A moment hierarchy for spins 1 on a 21-site fragment of the simple cubic lattice

All 21 sites have spin s = 1. H = Σ J Sᵢ·Sⱼ over 38 bonds:
J = 1 on 1–2, 1–3, 1–8, 2–4, 2–9, 3–4, 3–10, 4–5, 4–6, 4–11, 5–7, 5–12, 6–7, 6–13, 7–14, 8–9, 8–10, 8–15, 9–11, 9–16, 10–11, 10–17, 11–12, 11–13, 11–18, 12–14, 12–19, 13–14, 13–20, 14–21, 15–16, 15–17, 16–18, 17–18, 18–19, 18–20, 19–21, 20–21
It has 1.0×10¹⁰ states and 16 site symmetries. Enclose its ground-state energy E₀.

Bounds are rounded outwards (lower ones down, upper ones up). Gaps and percentages come from the printed bounds.

Luttinger–Tisza. As a matrix, J + diag(μ) ⪰ 0 for μ = 3 on {1,2,3,5,6,7,15,16,17,19,20,21}, 5 on {4,18}, 4 on {8,9,10,12,13,14} and 6 on {11}. Then H + ½Σ μSᵢ² is a sum of squares, and E₀ ≥ −½Σ μ s(s+1) = −½(12×3×2 + 2×5×2 + 6×4×2 + 6×2) ≥ −76.000. With s² instead, unentangled states have ⟨H⟩ ≥ −38.000.

Or split H into solvable pieces and their symmetry images, and add up the minima. S(A) sums the spins on the sites A:
  S₄·S(2,3,5,6,11) ≥ −1×(5 + 1) = −6; likewise S₁₈·S(11,16,17,19,20)
  S₉·S(2,8,11,16) ≥ −1×(4 + 1) = −5; likewise S₁₀·S(3,8,11,17), S₁₂·S(5,11,14,19) and S₁₃·S(6,11,14,20)
  S₁·S(2,3,8) ≥ −1×(3 + 1) = −4; likewise S₇·S(5,6,14), S₁₅·S(8,16,17) and S₂₁·S(14,19,20)
So E₀ ≥ −2×6 − 4×5 − 4×4 = −48. Luttinger–Tisza's optimum would make S₄·S(2,3,5,6,11) ≈ −10.0, below its minimum.

Singlets on 1–3, 4–6, 5–7, 8–15, 9–16, 10–17, 11–18, 12–19, 13–20, 14–21 give E₀ ≤ −10×2 = −20.

Matrix-product states of spin 1 keeping 10, 30, 100 and 300 multiplets (16 s) certify E₀ ≤ −45.015, −45.494, −45.548 and −45.549. From below, minimize ⟨H⟩ over moments that obey ⟨O†O⟩ ≥ 0 for O in a growing span of operators, and two commutator conditions that any ground state meets. Quadratics are Sᵢ·Sⱼ, Sᵢ×Sⱼ and the symmetric traceless tensors SᵢᵃSⱼᵇ (also with i = j). Gaps are relative to the best trial energy, −45.549:
  the identity and the 21 spins, which is Luttinger–Tisza with the best μ (38 moments, <0.1 s): E₀ ≥ −76.000, gap 67%
  + quadratics on the 38 bonds (382 moments, 0.2 s): E₀ ≥ −46.880, gap 2.9%
  + quadratics on 101 pairs within distance 2 (1368 moments, 2 s): E₀ ≥ −45.995, gap 0.98%
  + quadratics on all 210 pairs (2352 moments, 14 s): E₀ ≥ −45.824, gap 0.60%
  + ⟨[H, Sᵢ·Sⱼ×Sₖ]⟩ = 0 (2352 moments, 12 s): E₀ ≥ −45.822, gap 0.60%
  + ⟨[O†, [H, O]]⟩ ≥ 0 (2352 moments, 33 s): E₀ ≥ −45.783, gap 0.51%
So −2.1802 ≤ E₀/21 ≤ −2.1690. Entanglement gains at least −38 + 45.549 = 7.549, and the enclosure's width, 0.234, is 3.1% of that.

The quadratics gain 30.176 in reaching −45.824. That bound falls to −47.956 (7% of the gain lost) without Sᵢ·Sⱼ, falls to −56.049 (34% of the gain lost) without Sᵢ×Sⱼ and barely changes without the tensors.

Uncertified mean ⟨Sᵢ·Sⱼ⟩ in the last relaxation (trial state in brackets), for 52 of the 210 pairs:
  distance 1: −1.317 (−1.306) on 8 pairs like 1–2, −1.206 (−1.200) on 4 pairs like 1–8, −1.156 (−1.153) on 8 pairs like 2–4, −1.237 (−1.228) on 8 pairs like 2–9, −1.083 (−1.081) on 2 pairs like 4–11, −1.181 (−1.177) on 4 pairs like 8–9, −1.097 (−1.096) on 4 pairs like 9–11
  distance 2: 0.899 (0.904) on 4 pairs like 1–4
  distance 3: −0.767 (−0.794) on 8 pairs like 1–5
  distance 4: 0.694 (0.727) on 2 pairs like 1–7
The pieces' gap of 5.4% arises as the trial state's unrounded correlations give S₄·S(2,3,5,6,11) ≈ −5.69 against −6, S₉·S(2,8,11,16) ≈ −4.73 against −5 and S₁·S(2,3,8) ≈ −3.81 against −4.

With ⟨H⟩ at most the trial energy, quadratics and commutators certify that in any ground state ⟨Sᵢ·Sⱼ⟩, averaged over the 2 pairs like 4–11, is in [−1.163, −0.953], out of [−2, 1]. Likewise 1.5 ≤ S(S+1) ≤ 3.6, so the total spin is 1. As no loop is frustrated, Lieb–Mattis agrees.